N-representability conditions beyond T1 and T2: 4 electrons in 5 orbitals of MnH₄⁻

MnH₄⁻, tetrahedral at the metal. We keep 4 electrons in 5 localized RHF/def2-SVP orbitals, and freeze the other 26. Filled in the mean field: 1 = dz²(Mn), 2 = dx²−y²(Mn). Empty: 3 = dxy(Mn), 4 = dyz(Mn), 5 = dxz(Mn).

H = Σ h_pq E_pq + ½ Σ (pq|rs)(E_pq E_rs − δ_qr E_ps), where E_pq = a_p†a_q + b_p†b_q, and a and b annihilate up and down electrons. Our bounds are for this finite model, defined by these rounded integrals, with h_pq = h_qp, (pq|rs) = (qp|rs) = (rs|pq) and all others zero. All energies are in millihartree.
h11 = −2835, h22 = −2835, h33 = −2576, h44 = −2576, h55 = −2576
(11|11) = 882, (11|22) = 803, (11|33) = 740, (11|44) = 766, (11|55) = 766, (22|22) = 882, (22|33) = 775, (22|44) = 748, (22|55) = 748, (33|33) = 744, (33|44) = 692, (33|55) = 692, (44|44) = 744, (44|55) = 692, (55|55) = 744
(12|12) = 40, (13|13) = 35, (14|14) = 21, (15|15) = 21, (23|23) = 17, (24|24) = 30, (25|25) = 31, (34|34) = 30, (35|35) = 30, (45|45) = 30
(44|12) = 15, (55|12) = −15
(13|45) = −15, (14|24) = −8, (14|35) = 8, (15|25) = 8, (15|34) = 7, (24|35) = −13, (25|34) = 13

We want a narrow window on the energy E of the lowest singlet. What should we reach for if even the three-index conditions T1 and T2 aren't enough? The variational 2-RDM (two-electron reduced density matrix) lower bound, or bootstrap, is a semidefinite program. Its unknowns are the one- and two-body moments (expectation values), and it minimizes ⟨H⟩ under conditions that the true state meets. The moments that it finds, the minimizer, need not be those of any state. They can be taken real, and averaged over spin rotations and the changes of orbitals' signs that leave H unchanged. We start with the sum rules ⟨N⟩ = 4, ⟨E_pq N⟩ = 4⟨E_pq⟩ and ⟨S²⟩ = 0, and with ⟨O†O⟩ ≥ 0 for every O that removes two electrons (the P condition), adds two (Q) or moves one (G). Once we have added the three-index conditions, we set a target for the gap. At each step we try several further conditions, and keep the cheapest that meets the target, or else the cheapest that gains at least three quarters as much as the best.

For orbital 1, say, α1 = a1†a1, β1 = b1†b1, α1′ = 1 − α1, n1 = E11, and m1 = 2 − n1. A configuration lists the number of electrons in each orbital. The upper bound comes from a trial state, here the lowest singlet eigenvector, at −6456.825. Its main configurations, with their weights rounded down, are 22000 96.2%, 02200 0.84%, 20002 0.73%, 20020 0.65%, 02020 0.43%, 02002 0.43%. Numbers are computed in floating point unless they are called proved. Proved bounds are rounded outwards. Unproved energies and gains can be off by 1 in their last digit, as we round them so that they add up. Working uses the printed numbers, an expectation value given without working uses the unrounded moments, and a 0 may be a small number rounded.

P, Q and G give −6464.822, which leaves a gap of 7.997. We show a few of the moments, rounded, in units of 10⁻⁴. We mostly pick ones that differ a lot from the trial state's, or that a test below depends on.
moment | meaning | trial state | minimizer
m1 | holes in dz²(Mn) | 383 | 1213
m2 | holes in dx²−y²(Mn) | 391 | 1210
m1m2 | holes in dz²(Mn) times holes in dx²−y²(Mn) | 62 | 2326
m1n5 | holes in dz²(Mn) times electrons in dxz(Mn) | 220 | 1573
m2n3 | holes in dx²−y²(Mn) times electrons in dxy(Mn) | 181 | 1569
E31² | a pair from dz²(Mn) to dxy(Mn) | −1857 | −3661
E52² | a pair from dx²−y²(Mn) to dxz(Mn) | −1732 | −2814
Against the trial state, the minimizer changes the terms of H that move no electrons by +10.85. Among the others, it saves most on moving a pair from dz²(Mn) to dxy(Mn) (−6.32), then a pair from dx²−y²(Mn) to dxz(Mn) (−3.36), then a pair from dx²−y²(Mn) to dyz(Mn) (−3.26).
With K = n3 + n4 + n5 electrons excited, ⟨K(K − 1)⟩/⟨K⟩ would be 1 for double excitations alone. It is 1.12 in the trial state and 2.84 in the minimizer, whose excitations come in larger bunches.

Erdahl's T1 condition is ⟨O†O + OO†⟩ ≥ 0 for any sum O of products of three annihilators. The three-body terms cancel. T2 is like T1, but for products of a creator followed by two annihilators. The negative eigenvalues of the whole T1 matrix, over spin orbitals, add up to −3737 in those units, with most weight on products of the orbitals 223 (12%), 115 (10%), 114 (10%) and 233 (10%). Those of T2 add up to −27617, led by 1†23 (9%), 2†15 (7%), 2†14 (6%) and 3†15 (5%).

To find the numbered tests, we scan thousands of simple inequalities at the minimizer, and pick a few that it breaks, favouring short ones with a large estimated gain.

(1) This tests the amplitude for moving a pair from dz²(Mn) to dxy(Mn) with the T2 operators u = b1†a2a3 and v = b3†a1a2, writing (u,v) for ⟨u†v + vu†⟩.
(u,u) = ⟨β1′α2α3 + β1α2′α3′⟩ = ⟨α2′ − β1′α2′ + β1′α3 − α2′α3⟩ = 605 − 578 + 360 − 389 = −2, which is already impossible
(v,v) = ⟨α1α2β3′ + α1′α2′β3⟩ = ⟨1 − α1′ − α2′ − β3 + α1′α2′ + α1′β3 + α2′β3⟩ = 10000 − 606 − 605 − 403 + 585 + 360 + 396 = 9727
(u,v) = ⟨a3†b3†b1a1⟩ = −1831
For O = 8u + v, (O,O) = 64(−2) + 9727 + 16(−1831) = −19697, which is impossible. The trial state gives 9186.

(2) This tests the amplitude for moving a pair from dz²(Mn) to dxy(Mn) with the T1 operators u = a2a3b3, v = a1a5b5 and w = a1b1a2.
(u,u) = ⟨α2α3β3 + α2′α3′β3′⟩ = ⟨α2′ − α2′α3 − α2′β3 + α3β3⟩ = 605 − 389 − 396 + 360 = 180
(v,v) = ⟨α1α5β5 + α1′α5′β5′⟩ = ⟨α1′ − α1′α5 − α1′β5 + α5β5⟩ = 606 − 395 − 391 + 364 = 184
(w,w) = ⟨α1β1α2 + α1′β1′α2′⟩ = ⟨1 − α1′ − β1′ − α2′ + α1′β1′ + α1′α2′ + β1′α2′⟩ = 10000 − 606 − 606 − 605 + 560 + 585 + 578 = 9906
(u,v) = 0
(u,w) = ⟨a3†b3†b1a1⟩ = −1831
(v,w) = ⟨−a5†b5†b1a2⟩ = 771
For O = 6u − 3v + w, (O,O) = 36(180) + 9(184) + 9906 − 36(0) + 12(−1831) − 6(771) = −8556, which is impossible. The trial state gives 7773.

T2′ extends T2 by letting each of its two squares add its own single annihilators, on any of the same orbitals, to O.
Adding all of T1, which costs 875, leaves 2.774. Adding all of T2′ as well, which costs 10455, leaves 0.851.

Step 1. Together they give −6457.676, which leaves a gap of 0.851. We set a target of 0.04.
moment | meaning | trial state | minimizer
m1 | holes in dz²(Mn) | 383 | 473
m1m2 | holes in dz²(Mn) times holes in dx²−y²(Mn) | 62 | 281
m2n3 | holes in dx²−y²(Mn) times electrons in dxy(Mn) | 181 | 349
E31² | a pair from dz²(Mn) to dxy(Mn) | −1857 | −1994
E42² | a pair from dx²−y²(Mn) to dyz(Mn) | −1644 | −1752
Against the trial state, the minimizer changes the terms of H that move no electrons by +1.04. Among the others, it saves most on moving a pair from dz²(Mn) to dxy(Mn) (−0.48), then a pair from dx²−y²(Mn) to dyz(Mn) (−0.32), then a pair from dx²−y²(Mn) to dxz(Mn) (−0.30).
⟨K(K − 1)⟩/⟨K⟩ is 1.55, against 1.12 in the trial state.

We can ask that a few orbitals have a positive reduced density matrix, with only the electron numbers and spins that the other orbitals can complete. Its higher moments are new unknowns, shared with any other condition on those orbitals.
A condition's cost is its number of Lagrange multipliers: one for an equation or inequality, and r(r + 1)/2 for each spin block with r rows, which makes 1000 for P, Q and G. Its least eigenvalue is that of its matrix at the current minimizer, in the moments' units, with a row for each distinct product of operators. Its gain is the rise in the bound when we add it and solve again. A density matrix has a row for each allowed state. Higher moments are chosen to make the least eigenvalue as large as possible, even where kept conditions share them.
To search for good orbitals for a type and size of condition, we find its least eigenvalue on up to 20 sets, and try those where it is lowest.
condition | cost | least eigenvalue | gain
density matrix of {1,2,5} | 91 | −2.9 | 0.258
density matrix of {1,2,3,4} | 475 | −2.3 | 0.408
density matrix of {1,2,3,5} | 475 | −2.3 | 0.413
density matrix of {1,2,4,5} | 475 | −2.3 | 0.410
density matrices of all triples | 910 | −2.9 | 0.509
We keep the density matrix of {1,2,3,5}, and the gap falls to 0.438.

Step 2.
moment | meaning | trial state | minimizer
m1 | holes in dz²(Mn) | 383 | 471
m1m2 | holes in dz²(Mn) times holes in dx²−y²(Mn) | 62 | 191
m1n4 | holes in dz²(Mn) times electrons in dyz(Mn) | 220 | 351
E21 | an electron from dz²(Mn) to dx²−y²(Mn) | −1 | −27
E31² | a pair from dz²(Mn) to dxy(Mn) | −1857 | −1914
⟨K(K − 1)⟩/⟨K⟩ is 1.34, against 1.12 in the trial state.

The Brillouin conditions are ⟨[H, E_pq]⟩ = 0, which holds in any eigenstate.
condition | cost | least eigenvalue | gain
Brillouin conditions | 10 | – | 0.000
density matrix of {1,2,4} | 91 | −2.1 | 0.109
density matrix of {1,2,3,4} | 475 | −1.5 | 0.134
density matrix of {1,2,4,5} | 475 | −1.5 | 0.134
density matrix of {2,3,4,5} | 475 | −0.73 | 0.150
density matrices of all triples | 910 | −2.1 | 0.109
We keep the density matrix of {2,3,4,5}, and the gap falls to 0.288.

Step 3.
moment | meaning | trial state | minimizer
m1 | holes in dz²(Mn) | 383 | 430
m2 | holes in dx²−y²(Mn) | 391 | 441
m1m2 | holes in dz²(Mn) times holes in dx²−y²(Mn) | 62 | 122
E21 | an electron from dz²(Mn) to dx²−y²(Mn) | −1 | −15
E52² | a pair from dx²−y²(Mn) to dxz(Mn) | −1732 | −1777

condition | cost | least eigenvalue | gain
density matrix of {1,2,4} | 91 | −1.2 | 0.064
density matrix of {1,2,3,4} | 475 | −0.92 | 0.118
density matrix of {1,2,4,5} | 475 | −0.99 | 0.135
density matrix of {1,3,4,5} | 475 | −0.31 | 0.077
We keep the density matrix of {1,2,4,5}, and the gap falls to 0.153.

Step 4. The unit is now 10⁻⁵.
moment | meaning | trial state | minimizer
m1 | holes in dz²(Mn) | 3834 | 4096
m2 | holes in dx²−y²(Mn) | 3910 | 4170
m1m2 | holes in dz²(Mn) times holes in dx²−y²(Mn) | 622 | 926
E42² | a pair from dx²−y²(Mn) to dyz(Mn) | −16441 | −16876
E52² | a pair from dx²−y²(Mn) to dxz(Mn) | −17315 | −17716
Against the trial state, the minimizer changes the terms of H that move no electrons by +0.490. Among the others, it saves most on moving a pair from dx²−y²(Mn) to dyz(Mn) (−0.131), then a pair from dx²−y²(Mn) to dxz(Mn) (−0.124), then a pair from dz²(Mn) to dxy(Mn) (−0.102).

condition | cost | least eigenvalue | gain
density matrix of {1,3,4} | 91 | 4.4 | 0.000
density matrix of {1,2,3,4} | 475 | 0.36 | 0.005
density matrix of {1,3,4,5} | 475 | −3.0 | 0.081
The last addition has cut the gain of the density matrix of {1,2,3,4} from 0.118 to 0.005. We keep the density matrix of {1,3,4,5}, and the gap falls to 0.072.

We stop here, at our limit of four steps.

These four additions cost 1900, and fall short of the target. Leaving out each addition in turn would lose 0.005, 0.078, 0.139 and 0.081. With our additions but without T2′, the gap would be 0.098.

For the conditions that we kept, the Lagrange multipliers write H as a constant plus terms with nonnegative expectation values (a sum-of-squares certificate, too long to print). Rounding them and the trial state, checking in exact arithmetic and rounding the result outwards proves −6456.898 ≤ E ≤ −6456.825.
Evaluating the certificate in the trial state shows where the remaining gap is, rounded so as to add up: 0.048 in Q, 0.011 in all of T2′, 0.001 in the density matrix of {1,2,3,5}, 0.005 in the density matrix of {2,3,4,5}, 0.001 in the density matrix of {1,2,4,5} and 0.006 in the density matrix of {1,3,4,5}. The other conditions have under 0.001 each.